Raising a lower bound with T1 and T2 operators, a few at a time: two C–H σ bonds and one lone pair of piperidine with its C6–H16 and C6–H17 bonds stretched to 2.00 Å, with one electron removed

Piperidine (C₅H₁₁N, SMILES C1CCNCC1, with its heavy atoms numbered from the left), with its C6–H16 and C6–H17 bonds stretched from 1.09 to 2.00 Å. We keep 6 electrons in 5 atom-centred combinations of RHF/6-31G orbitals, and freeze the other 42. They are 1 = sp(C6→H16), 2 = s(H16), 3 = sp(C6→H17), 4 = s(H17), 5 = sp(N).

Let a_p and b_p remove an up and a down electron from orbital p, and E_pq = a_p†a_q + b_p†b_q. Then H = Σ h_pq E_pq + ½ Σ (pq|rs) (E_pq E_rs − δ_qr E_ps) is defined by these rounded integrals, with h_pq = h_qp and (pq|rs) = (qp|rs) = (rs|pq). Any others are set to zero. That can drop small repulsion integrals. With that and the rounding, this H is only a model of the active space. Energies are in millihartree.
h11 = −1782, h22 = −1468, h33 = −1791, h44 = −1407, h55 = −1806, h12 = −104, h13 = −68, h14 = −9, h15 = −4, h23 = −4, h24 = −5, h25 = 1, h34 = −95, h35 = −30, h45 = 3
(11|11) = 645, (11|22) = 311, (11|33) = 546, (11|44) = 246, (11|55) = 189, (22|22) = 629, (22|33) = 248, (22|44) = 163, (22|55) = 152, (33|33) = 653, (33|44) = 313, (33|55) = 183, (44|44) = 638, (44|55) = 122, (55|55) = 718
(12|12) = 9, (13|13) = 45, (34|34) = 8
(11|12) = −16, (11|13) = 16, (11|14) = 5, (11|24) = 2, (11|34) = −21, (11|35) = −4, (11|45) = 3, (22|12) = −7, (22|13) = 10, (22|14) = 4, (22|23) = −7, (22|34) = −3, (33|12) = −23, (33|13) = 14, (33|15) = −2, (33|23) = 5, (33|24) = 2, (33|34) = −15, (33|35) = −4, (33|45) = 3, (44|12) = −4, (44|13) = 7, (44|14) = −6, (44|23) = 4, (44|34) = −8, (44|35) = −2, (44|45) = 2, (55|13) = −8, (55|14) = 2, (55|15) = 4, (55|25) = 3, (55|34) = −3
(12|13) = 2, (12|34) = 2, (13|14) = −3, (13|23) = −3

Here we take one electron away, and keep the same orbitals and geometry.

E₀ is the lowest energy of this finite-basis H for N↑ = 3 up and N↓ = 2 down electrons. Write u_p = a_p†a_p and d_p = b_p†b_p for the occupations. ⟨H⟩ is linear in the moments, the expectation values of normal-ordered products, which make up the reduced density matrices (RDMs). As H is real, we can take the state to be real, so that a product and its adjoint have the same moment. Minimizing ⟨H⟩ over all values of the moments that meet a chosen set of necessary conditions is a semidefinite program, and gives a lower bound (the variational 2-RDM method, or bootstrap).

The N-representability conditions that we impose are:
- Sum rules: ⟨(N↑ − 3)X⟩ = ⟨(N↓ − 2)X⟩ = 0, where X is 1, a_p†a_q or b_p†b_q.
- The square O†O has ⟨O†O⟩ ≥ 0 for every real combination O of the operators in a chosen basis, so that their moment matrix ⟨A†B⟩ is positive semidefinite. It has a block for each way of changing N↑ and N↓: a†a (with b†b and 1), a†b, b†a, aa, ba, bb, a†a†, a†b†, b†b†, a, b, a† and b†. Complete blocks give the P (pair), Q (hole pair) and G (particle–hole) conditions.

For a cubic operator O, the three-body terms cancel in the anticommutator {O†, O} = O†O + OO†, which we take as its square. So ⟨{O†, O}⟩ ≥ 0 is one more condition on the same moments (Erdahl). Cubic operators in the basis get blocks of their own, with entries ⟨{A†, B}⟩. The blocks are a†aa (with b†ba), b†bb (with a†ba), a†bb and b†aa, which if complete give the T2 condition, and aaa, baa, bba and bbb, which give T1. As in the T2′ condition, blocks a†aa and b†bb can also take linear operators L′ and L″, through ⟨(O + L′)†(O + L′) + (O + L″)(O + L″)†⟩ ≥ 0.

This H is small enough to diagonalize, so we do that first. To make a trial state, we take the main kets of the exact lowest state, and optimize and round their amplitudes. This trial state, which we don't normalize, gives an upper bound. In its kets, pq creates the singlet pair a_p†b_q† + a_q†b_p†, pp creates a_p†b_p†, and a lone p creates a_p†.
ψ = 200|34 55 2⟩ + 193|33 55 2⟩ − 192|12 55 4⟩ − 181|11 55 4⟩ + 130|34 55 1⟩ − 128|12 55 3⟩ + 97|33 55 1⟩ − 94|11 55 3⟩ − 84|22 55 4⟩ + 82|44 55 2⟩ − 74|22 55 3⟩ − 72|23 55 4⟩ + 71|14 55 2⟩ + 70|44 55 1⟩ − 44|12 35 4⟩ − 38|33 45 2⟩ + 36|13 55 2⟩ − 36|13 55 4⟩ − 29|11 35 4⟩ + 29|12 33 5⟩ − 28|22 35 4⟩ + 25|12 34 5⟩ + 23|22 33 5⟩ − 18|33 45 1⟩ + 17|12 44 5⟩ + 16|35 44 2⟩ + 14|11 33 5⟩ + 13|22 34 5⟩ + 12|13 24 5⟩ − 12|24 33 5⟩ + 10|35 44 1⟩ + 8|11 44 5⟩ + 8|22 44 5⟩ + 7|11 34 5⟩ − 7|33 55 4⟩ + 6|44 55 3⟩ − 5|14 33 5⟩ − 5|15 22 4⟩ − 5|22 55 1⟩ + 4|11 25 4⟩ + 4|11 55 2⟩ − 4|12 33 4⟩ + 4|13 25 4⟩ − 4|14 25 3⟩ − 3|11 24 5⟩ + 3|15 44 2⟩ − 3|22 33 4⟩ − 2|11 23 5⟩ + 2|11 25 3⟩ − 2|11 33 4⟩ − 2|15 22 3⟩ + 2|23 44 5⟩ + |13 22 5⟩
Its energy is U ≈ −6184.079. The orbitals hold 0.70, 0.81, 0.76, 0.79 and 1.94 electrons. By the gap we mean U minus the lower bound, and by a gain or loss a rise or fall of the lower bound. We also use E₀ to judge our progress and decide when to stop.

We start with every linear and quadratic operator in the basis. The bound is then −6186.041.

At each step we look for single operators or small groups that would rule out the current minimizer, and shortlist them, mainly by cheap estimates that use ψ. We try each candidate by solving again, and keep the one that raises the bound most per operator. Those that we show or work through are picked afterwards: the winner, and a sample that favours large gains and violations. Choices are made before rounding, and ties or very near ties are broken arbitrarily. Gains, losses and computed bounds follow from the rounded gaps, so a very small gain or loss shows as zero. Moments, matrix entries, weights and other diagnostics are each rounded from unrounded values, so they can disagree in the last digits, or show as zero when small. Numbers are computed in floating point unless they are called proved. Proved bounds are rounded outwards, and the windows between them come from the printed numbers. By the minimizer we mean the optimal moments, taken near their analytic centre if they aren't unique.

Step 1. The gap is 1.962. We try 12 candidates, and show 5.
The off-diagonal moments that lower the minimizer's energy most, relative to ψ, are ⟨b1†b2⟩ = 0.209 (0.203 in ψ; coefficient −208 in ⟨H⟩, counting every term with this moment), ⟨b3†b5⟩ = 0.151 (0.136 in ψ; coefficient −60 in ⟨H⟩), ⟨a1†b1†b3a3⟩ = 0.0014 (0.0048 in ψ; coefficient 90 in ⟨H⟩) and ⟨b3†b4⟩ = 0.2033 (0.2019 in ψ; coefficient −190 in ⟨H⟩).
Gains from some candidates: b3†a2a1 and b4†a2a1 → 0.142; b1a2a1 and b2a2a1 → 0.117; b3b2a2, b5b2a2 and b5b3a2 → 0.030; b4b3a3, b5b4a3 and b4b3a4 → 0.010; b5b4a3, b4b3a4 and b5b4a4 → 0.039.
A larger group can help where its members can't. So when progress is slow, we may also add many of a block's operators at once, and repeatedly drop those that the certificate needs least. Of the groups along the way that are small enough for one step (never over 14) and keep over 15% of the gain that the pruning starts with, we take the one that gains most per operator. Blocks that are hardly violated or lack fewer than four operators are left out. A dash means that the operators added gain too little to be worth pruning, or that pruning left no such group. In blocks a†aa and b†bb the pruning starts from only 64 of the missing operators.
block | lowest eigenvalue if complete | missing operators | gain from all | group left by pruning | its gain | per operator
a†aa | −0.015 | 185 | 1.878 | – | – | –
b†bb | −0.021 | 185 | 1.824 | – | – | –
a†bb | −0.0078 | 50 | 0.841 | a1†b3b2, a1†b5b2, a1†b4b3, a1†b5b3, a1†b5b4, a2†b5b4, a3†b3b2, a3†b5b2, a3†b5b4 | 0.142 | 0.016
b†aa | −0.010 | 50 | 0.982 | b1†a4a3, b1†a5a4, b2†a4a3, b2†a5a4, b3†a2a1, b4†a2a1 | 0.228 | 0.038
baa | −0.010 | 50 | 1.337 | b1a2a1, b2a2a1, b3a4a3, b4a4a3, b4a5a3 | 0.268 | 0.054
bba | −0.0085 | 50 | 1.165 | b2b1a1, b5b1a1, b3b2a1, b4b3a1, b2b1a2, b5b2a2, b5b4a2, b2b1a3, b4b1a3, b3b2a3, b4b3a3, b5b4a3, b4b3a4, b5b4a4 | 0.354 | 0.025
We keep b3†a2a1 and b4†a2a1.

The dual solution is a certificate: it writes ⟨H⟩ as the bound plus nonnegative terms, such as weighted squares. A term's slack is its value in ψ, so the slacks add up to the gap and show where the bound, or ψ, falls short. In a tight certificate, an operator's square can therefore have a large weight only if the operator nearly annihilates ψ. A certificate's split into squares isn't unique, so squares that we quote in different places can come from different splits.

Step 2. The gap is 1.820. We try 48 candidates, and show 5.
Terms with most slack, taking at most one from each block: the square of d3 + 0.92 d1 + 0.85 u3 + 0.76 u1 + … with weight 104 has 0.72.
Gains from some candidates: b3†a3a2 and b3†a4a2 → 0.012; b5†a2a1 → 0.034; b1a2a1 and b2a2a1 → 0.085; b3b2a2, b5b2a2 and b5b3a2 → 0.018; b5b4a3, b4b3a4 and b5b4a4 → 0.037.
We again add many operators at once and prune them. In blocks a†aa and b†bb the pruning starts from only 64 of the missing operators.
block | lowest eigenvalue if complete | missing operators | gain from all | group left by pruning | its gain | per operator
a†aa | −0.014 | 185 | 1.736 | – | – | –
b†bb | −0.019 | 185 | 1.682 | – | – | –
a†bb | −0.0075 | 50 | 0.723 | a1†b3b2, a1†b5b2, a1†b4b3, a1†b5b4, a2†b5b1, a2†b5b4, a3†b2b1, a3†b3b2, a3†b5b2, a3†b5b4, a4†b2b1, a4†b3b2 | 0.215 | 0.018
b†aa | −0.0085 | 48 | 0.840 | b1†a4a2, b1†a4a3, b1†a5a4, b2†a3a1, b2†a4a1, b2†a4a3, b2†a5a4, b3†a4a1, b3†a4a2, b4†a3a1, b4†a3a2, b5†a2a1, b5†a3a1, b5†a3a2 | 0.259 | 0.019
baa | −0.0090 | 50 | 1.195 | b1a2a1, b2a2a1, b1a3a1, b3a3a1, b1a4a1, b4a4a1, b1a3a2, b2a3a2, b4a3a2, b4a4a2, b1a5a2, b3a4a3, b4a4a3, b4a5a3 | 0.412 | 0.029
bba | −0.0082 | 50 | 1.031 | b2b1a1, b4b1a1, b5b1a1, b3b2a1, b4b3a1, b2b1a2, b5b2a2, b2b1a3, b4b1a3, b3b2a3, b4b3a3, b5b4a3, b4b3a4, b5b4a4 | 0.258 | 0.018
We keep b1a2a1 and b2a2a1.

Step 3. The gap is 1.735. We try 48 candidates, and show 4.
Gains from some candidates: b4†a3a1 → 0.026; b5†a2a1 → 0.019; b2a4a2 → 0.016; b2a4a3 → 0.016.
We again add many operators at once and prune them. In blocks a†aa and b†bb the pruning starts from only 64 of the missing operators.
block | lowest eigenvalue if complete | missing operators | gain from all | group left by pruning | its gain | per operator
a†aa | −0.013 | 185 | 1.651 | – | – | –
b†bb | −0.018 | 185 | 1.597 | – | – | –
a†bb | −0.0075 | 50 | 0.680 | a1†b3b2, a1†b5b2, a1†b4b3, a1†b5b4, a2†b5b1, a3†b3b2, a3†b5b2, a3†b5b4 | 0.145 | 0.018
b†aa | −0.0087 | 48 | 0.756 | b1†a4a2, b2†a3a1, b2†a4a1, b2†a4a3, b2†a5a4, b3†a4a1, b3†a4a2, b4†a3a1, b4†a3a2, b5†a2a1, b5†a3a1, b5†a4a1, b5†a3a2, b5†a4a3 | 0.230 | 0.016
baa | −0.0092 | 48 | 1.110 | b1a3a1, b3a3a1, b1a4a1, b4a4a1, b1a3a2, b2a3a2, b4a3a2, b1a4a2, b2a4a2, b4a4a2, b1a5a2, b3a4a3, b4a4a3, b4a5a3 | 0.405 | 0.029
bba | −0.0083 | 50 | 0.949 | b2b1a1, b4b1a1, b5b1a1, b3b2a1, b4b3a1, b5b2a2, b5b4a2, b2b1a3, b4b1a3, b3b2a3, b4b3a3, b5b4a3, b4b3a4, b5b4a4 | 0.253 | 0.018
We keep b1a3a1, b3a3a1, b1a4a1, b4a4a1, b1a3a2, b2a3a2, b4a3a2, b1a4a2, b2a4a2, b4a4a2, b1a5a2, b3a4a3, b4a4a3 and b4a5a3.

If a square averages to −v at the minimizer, forcing it up to zero should raise the bound by about kv²/2, where k is its stiffness. A new operator often gains more than that, since it allows other squares too. One extra solve gives the stiffness of every square: 1/k = gᵀ(∇²Φ)⁻¹g, where g is the gradient of that average with respect to the independent moments, and Φ = −μ Σ log det is the interior-point solver's barrier, summed over the blocks and scalar inequalities, at the central path's point with μ = gap/200.

Step 4. The gap is 1.330. We try 31 candidates, and show 6.
Terms with most slack: the square of d3 + 0.89 u3 + 0.77 d1 − 0.79 + … with weight 104 has 0.53.
Off the diagonal, the energy is lowered most by ⟨b1†b2⟩ = 0.209 (0.203 in ψ; coefficient −208 in ⟨H⟩), ⟨b3†b5⟩ = 0.152 (0.136 in ψ; coefficient −60 in ⟨H⟩), ⟨d3b1†b2⟩ = 0.019 (0.013 in ψ; coefficient −40 in ⟨H⟩) and ⟨a1†b3†b1a3⟩ = 0.0239 (0.0255 in ψ; coefficient 90 in ⟨H⟩).
The minimizer has ⟨b4†b5⟩ = 0.019 (0.008 in ψ; coefficient 6 in ⟨H⟩) and ⟨u1d4⟩ = 0.066 (0.062 in ψ). For A = b4†a2a1, B = b3†a2a1, C = b5†a2a1 and D = b2†a3a2,
⟨{A†, A}⟩ = ⟨d4⟩ + ⟨u1u2⟩ − ⟨u1d4⟩ − ⟨u2d4⟩ = 0.00288
⟨{A†, B}⟩ = ⟨b3†b4⟩ − ⟨u1b3†b4⟩ − ⟨u2b3†b4⟩ = −0.00532, ⟨{B†, B}⟩ = ⟨d3⟩ + ⟨u1u2⟩ − ⟨u1d3⟩ − ⟨u2d3⟩ = 0.0107
⟨{A†, C}⟩ = ⟨b4†b5⟩ − ⟨u1b4†b5⟩ − ⟨u2b4†b5⟩ = 0.00256, ⟨{B†, C}⟩ = ⟨b3†b5⟩ − ⟨u1b3†b5⟩ − ⟨u2b3†b5⟩ = −0.0001, ⟨{C†, C}⟩ = ⟨d5⟩ + ⟨u1u2⟩ − ⟨u1d5⟩ − ⟨u2d5⟩ = 0.0147
⟨{A†, D}⟩ = ⟨a1†b2†b4a3⟩ = 0.0045, ⟨{B†, D}⟩ = ⟨a1†b2†b3a3⟩ = 0.004, ⟨{C†, D}⟩ = ⟨a1†b2†b5a3⟩ = −0.006, ⟨{D†, D}⟩ = ⟨d2⟩ + ⟨u2u3⟩ − ⟨u2d2⟩ − ⟨u3d2⟩ = 0.33
So O = A + 0.5B − 0.2C − 0.02D has ⟨{O†, O}⟩ = −0.00036, against 0.00045 in ψ.
Adding b2†a3a2 and b5†a2a1 would give the enlarged matrix the lowest eigenvalue −0.00027, whose eigenvector's square has stiffness 41000, which suggests a gain of 0.001. They gain 0.003, and separately they gain 0.000 and 0.001.
Other candidates:
add | lowest eigenvector of the enlarged matrix | eigenvalue −v | eigenvector's square in ψ | k | kv²/2 | gain
b3a2a1 | 0.6 b3a2a1 + 0.5 b3a3a1 − 0.3 b4a4a1 + 0.3 b1a3a1 + … | −0.0019 | 0.00056 | 26000 | 0.047 | 0.076
b5a2a1 | 0.6 b3a3a1 + 0.4 b1a3a1 + 0.4 b5a2a1 − 0.3 b2a3a2 + … | −0.0025 | 0.0017 | 5600 | 0.018 | 0.059
b1a5a1 | 0.5 b3a3a1 + 0.4 b1a3a1 − 0.4 b1a5a1 + 0.3 b2a4a2 + … | −0.00069 | 0.00065 | 66000 | 0.016 | 0.029
b3a3a2 | 0.6 b2a3a2 − 0.5 b2a2a1 − 0.3 b1a3a1 + 0.3 b3a3a2 + … | −0.0010 | 0.00036 | 50000 | 0.025 | 0.042
b4a5a4 | 0.8 b4a4a3 − 0.4 b4a5a4 + 0.3 b4a4a1 + 0.3 b4a5a3 + … | −0.00031 | 0.00021 | 130000 | 0.006 | 0.019
We keep b3a2a1, which takes three electrons from sp(C6→H16), s(H16) and sp(C6→H17). The new certificate has b3a2a1 in the square of b3a2a1 + 0.97 b1a2a1 − 0.62 b2a2a1 + 0.61 b3a3a1 + …, with weight 26, and its cross terms with b3a2a1 supply −50 of the coefficient −136 of ⟨b1†b3⟩ in ⟨H⟩.

Step 5. The gap is 1.254. We try 31 candidates, and show 5.
Slack in each block or other part of the certificate, leaving out any that rounds to zero: a†a 0.75, a†b 0.09, b†a 0.02, ba 0.16, bb 0.07, a†b† 0.03, baa 0.13.
Gains from some candidates: b5†a2a1 → 0.002; b5a2a1 → 0.028; b3a5a1 → 0.012; b4a5a1 → 0.005; b3a3a2 → 0.053.
We again add many operators at once and prune them. In blocks a†aa and b†bb the pruning starts from only 64 of the missing operators.
block | lowest eigenvalue if complete | missing operators | gain from all | group left by pruning | its gain | per operator
a†aa | −0.0071 | 185 | 1.173 | – | – | –
b†bb | −0.0093 | 185 | 1.142 | – | – | –
a†bb | −0.0038 | 50 | 0.476 | a1†b3b2, a1†b5b2, a1†b4b3, a1†b5b4, a2†b5b1, a2†b3b2, a3†b2b1, a3†b5b2, a3†b4b3, a3†b5b4, a4†b5b3 | 0.127 | 0.012
b†aa | −0.0037 | 48 | 0.393 | b1†a3a1, b1†a4a1, b2†a3a1, b2†a3a2, b2†a4a2, b3†a3a1, b3†a4a1, b3†a4a2, b5†a2a1, b5†a3a1, b5†a4a1, b5†a3a2, b5†a4a3 | 0.075 | 0.0058
baa | −0.0039 | 33 | 0.629 | b3a3a2, b2a5a2 | 0.106 | 0.053
bba | −0.0039 | 50 | 0.619 | b2b1a1, b4b1a1, b5b1a1, b3b2a1, b4b3a1, b5b2a2, b5b4a2, b2b1a3, b4b1a3, b3b2a3, b4b3a3, b5b4a3, b4b3a4, b5b4a4 | 0.094 | 0.0067
We keep b3a3a2 and b2a5a2.

Step 6. The gap is 1.148. We try 48 candidates, and show 4.
Gains from some candidates: b5†a2a1 → 0.002; b2a3a1 → 0.032; b1a5a1 → 0.027; b5a3a2 → 0.016.
We again add many operators at once and prune them. In blocks a†aa and b†bb the pruning starts from only 64 of the missing operators.
block | lowest eigenvalue if complete | missing operators | gain from all | group left by pruning | its gain | per operator
a†aa | −0.0067 | 185 | 1.067 | – | – | –
b†bb | −0.0087 | 185 | 1.038 | – | – | –
a†bb | −0.0036 | 50 | 0.415 | a1†b3b2, a1†b5b2, a1†b4b3, a1†b5b4, a2†b5b1, a2†b3b2, a3†b5b2, a3†b4b3, a3†b5b4, a4†b5b2, a4†b5b3 | 0.078 | 0.0071
b†aa | −0.0035 | 48 | 0.315 | b1†a2a1, b1†a3a1, b1†a3a2, b1†a4a2, b2†a3a1, b2†a4a1, b2†a4a2, b3†a3a2, b3†a4a2, b4†a4a2, b5†a2a1, b5†a3a1, b5†a4a1, b5†a3a2 | 0.077 | 0.0055
baa | −0.0038 | 31 | 0.523 | b2a4a1, b5a3a2, b3a4a2 | 0.081 | 0.027
bba | −0.0035 | 50 | 0.539 | – | – | –
We keep b2a3a1, which takes three electrons from sp(C6→H16), s(H16) and sp(C6→H17).

Step 7. The gap is 1.116. We try 48 candidates, and show 7.
The minimizer has ⟨u2d5⟩ = 0.592 (0.607 in ψ) and ⟨d2⟩ = 0.187 (0.178 in ψ). For A = b5b2a2, B = b5b3a2 and C = b2b1a1,
⟨{A†, A}⟩ = 1 − ⟨u2⟩ − ⟨d2⟩ − ⟨d5⟩ + ⟨u2d2⟩ + ⟨u2d5⟩ + ⟨d2d5⟩ = 0.03042
⟨{A†, B}⟩ = −⟨b2†b3⟩ + ⟨u2b2†b3⟩ + ⟨d5b2†b3⟩ = 0.0831, ⟨{B†, B}⟩ = 1 − ⟨u2⟩ − ⟨d3⟩ − ⟨d5⟩ + ⟨u2d3⟩ + ⟨u2d5⟩ + ⟨d3d5⟩ = 0.2471
⟨{A†, C}⟩ = −⟨a1†b1†b5a2⟩ = 0.0322, ⟨{B†, C}⟩ = 0, ⟨{C†, C}⟩ = 1 − ⟨u1⟩ − ⟨d1⟩ − ⟨d2⟩ + ⟨u1d1⟩ + ⟨u1d2⟩ + ⟨d1d2⟩ = 0.339
So O = A − 0.34B − 0.1C has ⟨{O†, O}⟩ = −0.00057, against 0.0018 in ψ.
Adding b2b1a1, b5b2a2 and b5b3a2 would give eigenvalue −0.00055 and stiffness 22000, so we expect 0.003. They gain 0.006, though none of them helps alone.
Other candidates:
add | eigenvector | −v | in ψ | k | kv²/2 | gain
b5a3a1 | 0.6 b4a4a3 + 0.3 b3a3a1 − 0.3 b2a3a2 − 0.1 b5a3a1 + … | −0.00033 | 0.00038 | 79000 | 0.004 | 0.014
b2a4a1 | 0.5 b2a4a1 + 0.4 b2a2a1 − 0.4 b3a2a1 − 0.3 b4a4a2 + … | −0.00077 | 0.00022 | 34000 | 0.010 | 0.018
b3a4a1 | 0.5 b4a4a3 − 0.3 b1a4a2 + 0.3 b4a4a2 − 0.2 b3a4a1 + … | −0.00075 | 0.00033 | 70000 | 0.020 | 0.028
b1a5a1 | 0.6 b3a3a1 + 0.5 b1a3a1 − 0.4 b1a5a1 + 0.2 b1a5a2 + … | −0.00061 | 0.00043 | 68000 | 0.013 | 0.027
b5a3a2 | 0.5 b4a4a2 + 0.3 b2a4a2 − 0.3 b4a4a3 + 0.1 b5a3a2 + … | −0.00064 | 0.00065 | 52000 | 0.011 | 0.025
b4a5a4 | 0.8 b4a4a3 − 0.4 b4a5a4 + 0.3 b4a5a3 − 0.2 b1a2a1 + … | −0.00024 | 0.00019 | 150000 | 0.004 | 0.014
We keep b3a4a1, which takes three electrons from sp(C6→H16), sp(C6→H17) and s(H17). To see why b3a4a1 and b3a3a2 go together, note that (b3a4a1)†|12 55 3⟩ = (b3a3a2)†|11 55 4⟩ and (b3a4a1)†|13 55 2⟩ = −(b3a3a2)†|11 55 4⟩. In ψ, |12 55 3⟩, |13 55 2⟩ and |11 55 4⟩ have amplitudes −128, 36 and −181, so they cancel in the adjoint of b3a4a1 − 0.91 b3a3a2. Its square averages to 0.071 in ψ, against 0.23 for b3a4a1 alone.

Step 8. The gap is 1.088. We try 31 candidates, and show 6.
The minimizer has ⟨b4†b5⟩ = 0.021 (0.008 in ψ; coefficient 6 in ⟨H⟩) and ⟨u1d4⟩ = 0.065 (0.062 in ψ). For A = b4†a2a1, B = b3†a2a1, C = b5†a2a1 and D = b2†a3a2,
⟨{A†, A}⟩ = ⟨d4⟩ + ⟨u1u2⟩ − ⟨u1d4⟩ − ⟨u2d4⟩ = 0.00297
⟨{A†, B}⟩ = ⟨b3†b4⟩ − ⟨u1b3†b4⟩ − ⟨u2b3†b4⟩ = −0.00530, ⟨{B†, B}⟩ = ⟨d3⟩ + ⟨u1u2⟩ − ⟨u1d3⟩ − ⟨u2d3⟩ = 0.01073
⟨{A†, C}⟩ = ⟨b4†b5⟩ − ⟨u1b4†b5⟩ − ⟨u2b4†b5⟩ = 0.00235, ⟨{B†, C}⟩ = ⟨b3†b5⟩ − ⟨u1b3†b5⟩ − ⟨u2b3†b5⟩ = 0.00032, ⟨{C†, C}⟩ = ⟨d5⟩ + ⟨u1u2⟩ − ⟨u1d5⟩ − ⟨u2d5⟩ = 0.0150
⟨{A†, D}⟩ = ⟨a1†b2†b4a3⟩ = 0.0048, ⟨{B†, D}⟩ = ⟨a1†b2†b3a3⟩ = 0.0044, ⟨{C†, D}⟩ = ⟨a1†b2†b5a3⟩ = −0.002, ⟨{D†, D}⟩ = ⟨d2⟩ + ⟨u2u3⟩ − ⟨u2d2⟩ − ⟨u3d2⟩ = 0.33
So O = A + 0.5B − 0.2C − 0.02D has ⟨{O†, O}⟩ = −0.00022, against 0.00045 in ψ.
Adding b2†a3a2 and b5†a2a1 would give eigenvalue −0.00019 and stiffness 40000, so we expect 0.001. They gain 0.001.
Other candidates:
add | eigenvector | −v | in ψ | k | kv²/2 | gain
b4a2a1 | 0.6 b4a4a2 + 0.6 b4a2a1 − 0.3 b2a2a1 − 0.3 b2a3a2 + … | −0.00060 | 0.00016 | 43000 | 0.008 | 0.015
b2a4a1 | 0.5 b2a4a1 − 0.5 b4a4a2 − 0.4 b3a2a1 + 0.3 b2a2a1 + … | −0.00088 | 0.00022 | 32000 | 0.012 | 0.021
b5a4a1 | 0.6 b3a4a3 + 0.4 b3a2a1 + 0.3 b1a2a1 − 0.09 b5a4a1 + … | −0.00034 | 0.00039 | 75000 | 0.004 | 0.010
b1a5a1 | 0.5 b3a3a1 − 0.5 b1a5a1 + 0.5 b1a3a1 − 0.2 b4a4a1 + … | −0.00081 | 0.00030 | 63000 | 0.021 | 0.036
b5a3a2 | 0.5 b4a4a2 − 0.4 b1a2a1 + 0.3 b2a4a2 + 0.1 b5a3a2 + … | −0.00048 | 0.00058 | 62000 | 0.007 | 0.016
We keep b1a5a1, which takes three electrons from sp(C6→H16) and sp(N).

Step 9. The gap is 1.052. We try 48 candidates, and show 9.
The minimizer has ⟨b4†b5⟩ = 0.020 (0.008 in ψ; coefficient 6 in ⟨H⟩) and ⟨u1d4⟩ = 0.065 (0.062 in ψ). For A = b4†a2a1, B = b3†a2a1, C = b5†a2a1 and D = b2†a3a2,
⟨{A†, A}⟩ = ⟨d4⟩ + ⟨u1u2⟩ − ⟨u1d4⟩ − ⟨u2d4⟩ = 0.00301
⟨{A†, B}⟩ = ⟨b3†b4⟩ − ⟨u1b3†b4⟩ − ⟨u2b3†b4⟩ = −0.00536, ⟨{B†, B}⟩ = ⟨d3⟩ + ⟨u1u2⟩ − ⟨u1d3⟩ − ⟨u2d3⟩ = 0.01072
⟨{A†, C}⟩ = ⟨b4†b5⟩ − ⟨u1b4†b5⟩ − ⟨u2b4†b5⟩ = 0.00235, ⟨{B†, C}⟩ = ⟨b3†b5⟩ − ⟨u1b3†b5⟩ − ⟨u2b3†b5⟩ = 0.00017, ⟨{C†, C}⟩ = ⟨d5⟩ + ⟨u1u2⟩ − ⟨u1d5⟩ − ⟨u2d5⟩ = 0.0150
⟨{A†, D}⟩ = ⟨a1†b2†b4a3⟩ = 0.0049, ⟨{B†, D}⟩ = ⟨a1†b2†b3a3⟩ = 0.0046, ⟨{C†, D}⟩ = ⟨a1†b2†b5a3⟩ = −0.002, ⟨{D†, D}⟩ = ⟨d2⟩ + ⟨u2u3⟩ − ⟨u2d2⟩ − ⟨u3d2⟩ = 0.33
So O = A + 0.5B − 0.2C − 0.02D has ⟨{O†, O}⟩ = −0.00022, against 0.00045 in ψ.
Adding b2†a3a2 and b5†a2a1 would give eigenvalue −0.00018 and stiffness 43000, so we expect 0.001. They gain 0.001.
Other candidates:
add | eigenvector | −v | in ψ | k | kv²/2 | gain
b3†a3a1, b5†a2a1 | 0.9 b4†a2a1 + 0.5 b3†a2a1 − 0.1 b5†a2a1 + 0.03 b3†a3a1 | −0.00019 | 0.00025 | 50000 | 0.001 | 0.002
b3†a3a1, b5†a2a1, b5†a3a2 | 0.9 b4†a2a1 + 0.5 b3†a2a1 − 0.2 b5†a2a1 + 0.03 b3†a3a1 + … | −0.00023 | 0.00026 | 32000 | 0.001 | 0.002
b2a4a1 | 0.5 b2a4a1 − 0.5 b4a4a2 − 0.4 b3a2a1 + 0.3 b2a2a1 + … | −0.00086 | 0.00020 | 31000 | 0.011 | 0.018
b2a4a1, b5a4a1 | 0.5 b2a4a1 − 0.5 b4a4a2 − 0.3 b3a2a1 − 0.3 b3a4a3 + … | −0.0013 | 0.00032 | 25000 | 0.021 | 0.039
b5a4a1, b5a4a2 | 0.6 b3a4a3 + 0.3 b4a4a2 + 0.3 b3a2a1 + 0.3 b3a4a1 + … | −0.0011 | 0.00049 | 40000 | 0.024 | 0.037
b5a5a1 | 0.5 b1a3a1 + 0.4 b3a3a1 − 0.4 b3a4a3 − 0.017 b5a5a1 + … | −0.000057 | 0.00040 | 740000 | 0.001 | 0.006
b1a4a3 | 0.6 b1a4a3 − 0.5 b1a3a1 − 0.4 b3a3a1 + 0.2 b1a5a1 + … | −0.00088 | 0.00026 | 36000 | 0.014 | 0.030
b4a5a4 | 0.8 b4a4a3 − 0.4 b4a5a4 + 0.2 b4a5a3 − 0.1 b1a5a1 + … | −0.00018 | 0.00011 | 200000 | 0.003 | 0.012
We keep b1a4a3, which takes three electrons from sp(C6→H16), sp(C6→H17) and s(H17).

In tables, O combines the new operators, and perhaps some already in the basis, so that its square has a negative average at the minimizer.

Step 10, showing only what we keep:
step | gap | add | O | ⟨{O†, O}⟩ | in ψ | gain
10 | 1.022 | b2a4a1 | (no short one found with round coefficients and a sizeable violation) | – | – | 0.026

Step 11. The gap is 0.996. We try 41 candidates, and show 5.
Terms with most slack: the square of d3 + 0.99 u3 + 0.73 d1 − 0.66 u2 + … with weight 92 has 0.44.
Off the diagonal, the energy is lowered most by ⟨b1†b2⟩ = 0.207 (0.203 in ψ; coefficient −208 in ⟨H⟩), ⟨b3†b5⟩ = 0.149 (0.136 in ψ; coefficient −60 in ⟨H⟩), ⟨d3b1†b2⟩ = 0.017 (0.013 in ψ; coefficient −40 in ⟨H⟩) and ⟨a1†b3†b1a3⟩ = 0.0240 (0.0255 in ψ; coefficient 90 in ⟨H⟩).
Gains from some candidates: b2†a3a2 and b5†a2a1 → 0.001; b3†a4a1, b5†a3a1 and b5†a3a2 → 0.001; b4a2a1 → 0.020; b2a5a1 → 0.017; b3a5a3 → 0.006.
We again add many operators at once and prune them. In blocks a†aa and b†bb the pruning starts from only 64 of the missing operators.
block | lowest eigenvalue if complete | missing operators | gain from all | group left by pruning | its gain | per operator
a†aa | −0.0050 | 185 | 0.916 | – | – | –
b†bb | −0.0066 | 185 | 0.893 | – | – | –
a†bb | −0.0025 | 50 | 0.339 | a1†b3b2, a1†b5b2, a1†b4b3, a1†b5b4, a2†b5b1, a2†b3b2, a2†b4b3, a3†b2b1, a3†b5b2, a3†b4b3, a3†b5b4, a4†b5b3 | 0.116 | 0.010
b†aa | −0.0021 | 48 | 0.240 | – | – | –
baa | −0.0024 | 26 | 0.371 | b5a2a1, b4a3a1, b5a3a1, b5a3a2, b3a4a2, b5a4a2, b4a5a2, b5a5a2 | 0.189 | 0.024
bba | −0.0029 | 50 | 0.451 | – | – | –
We keep b5a2a1, b4a3a1, b5a3a1, b5a3a2, b3a4a2, b5a4a2, b4a5a2 and b5a5a2.
Along the way we also measured b5a3a2 and b3a4a2 together, which would have gained 0.052. That is more per operator than our choice, but we passed them over for gaining too little in all.

Steps 12 to 14, showing only what we keep:
step | gap | add | O | ⟨{O†, O}⟩ | in ψ | gain
12 | 0.807 | b2a5a1 | (no short one found with round coefficients and a sizeable violation) | – | – | 0.022
13 | 0.785 | b4a5a4 | (no short one found with round coefficients and a sizeable violation) | – | – | 0.015
14 | 0.770 | b3a5a2 | (no short one found with round coefficients and a sizeable violation) | – | – | 0.016

Step 15. The gap is 0.754. We try 28 candidates, and show 5.
Gains from some candidates: b4a2a1 → 0.012; b5a4a1, b5a4a3 and b5a5a4 → 0.034; b5a4a3 → 0.010; b5a4a3 and b5a5a4 → 0.023; b1a5a3 → 0.006.
We again add many operators at once and prune them. In blocks a†aa and b†bb the pruning starts from only 64 of the missing operators.
block | lowest eigenvalue if complete | missing operators | gain from all | group left by pruning | its gain | per operator
a†aa | −0.0033 | 185 | 0.678 | – | – | –
b†bb | −0.0044 | 185 | 0.657 | – | – | –
a†bb | −0.0020 | 50 | 0.237 | a1†b4b1, a1†b3b2, a1†b5b2, a1†b4b3, a1†b5b4, a2†b5b1, a2†b3b2, a2†b4b2, a2†b5b4, a3†b5b2, a3†b4b3, a3†b5b4, a4†b5b2, a4†b5b3 | 0.039 | 0.0028
b†aa | −0.0015 | 48 | 0.097 | – | – | –
baa | −0.0015 | 15 | 0.129 | b4a2a1, b5a4a3, b3a5a4 | 0.041 | 0.014
bba | −0.0017 | 50 | 0.315 | – | – | –
We keep b4a2a1, b5a4a3 and b3a5a4.

Step 16, showing only what we keep:
step | gap | add | O | ⟨{O†, O}⟩ | in ψ | gain
16 | 0.713 | b1a5a4 | (no short one found with round coefficients and a sizeable violation) | – | – | 0.012

At steps 12, 13 and 16 we also tried adding many operators at once and pruning them, but got no better small group. With 41 operators added, the bound is −6184.780 and the gap is 0.701. We stop here, after trying one more step and undoing it, because its best candidate, b5a4a1, b3a5a1, b5a5a1, b2a4a3, b5a5a3 and b2a5a4, found by adding many operators at once and pruning them, would gain 0.052, which is only 0.0087 per operator.

To judge what completing one block would gain, we can add up kv²/2 over the negative eigenvectors that it would have at the last minimizer:
block | lowest eigenvalue | Σ kv²/2 | gain
a†aa | −0.0029 | 0.75 | 0.626
b†bb | −0.0039 | 0.53 | 0.606
a†bb | −0.0015 | 0.10 | 0.212
b†aa | −0.00075 | 0.024 | 0.062
aaa | 0 | 0 | 0.000
baa | −0.00086 | 0.025 | 0.076
bba | −0.0016 | 0.13 | 0.291
bbb | 0 | 0 | 0.000
Completing every cubic block would leave a gap of 0.050.

The sum-of-squares certificate for the conditions that we chose, rounded to rational numbers and verified in exact arithmetic, proves E₀ ≥ −6184.781. These are some of its main squares:
weight | operator | slack
146 | b4a4a3 − 0.35 b2a2a1 − 0.28 b4a5a4 − 0.24 b1a2a1 + … | 0.01
122 | b2a2a1 + 0.26 b1a2a1 − 0.25 b2a3a2 + 0.13 b1a3a1 + … | 0.01
77 | b1a2a1 + 0.35 b2a3a2 − 0.25 b4a2a1 − 0.24 b3a4a3 + … | 0.003
64 | b2a3a2 + 0.81 b2a5a2 − 0.39 b1a3a1 − 0.32 b1a4a1 + … | 0.02
45 | b3a4a3 + 0.53 b2a5a2 − 0.51 b4a5a4 + 0.37 b3a4a1 + … | 0.01
38 | b4a4a2 − 0.55 b3a3a2 − 0.41 b5a2a1 + 0.38 b4a4a1 + … | 0.01
Note that (b2a2a1)†|13 55 4⟩ = −(b1a2a1)†|23 55 4⟩. These kets have amplitudes −36 and −72 in ψ, so they cancel in the adjoint of b2a2a1 + 0.5 b1a2a1. Its square averages to 0.00048 in ψ, against 0.0032 for b2a2a1 alone.
Note that (b4a4a2)†|33 55 1⟩ = −(b4a4a1)†|33 55 2⟩. These kets have amplitudes 97 and 193 in ψ, so they cancel in the adjoint of b4a4a2 + 0.5 b4a4a1. Its square averages to 0.052 in ψ, against 0.094 for b4a4a2 alone.

With the trial state, we have proved −6184.781 ≤ E₀ ≤ −6184.078, a window of 0.703. Our earlier diagonalization gave E₀ ≈ −6184.117, so the lower bound is off by 0.664 and the upper by 0.039.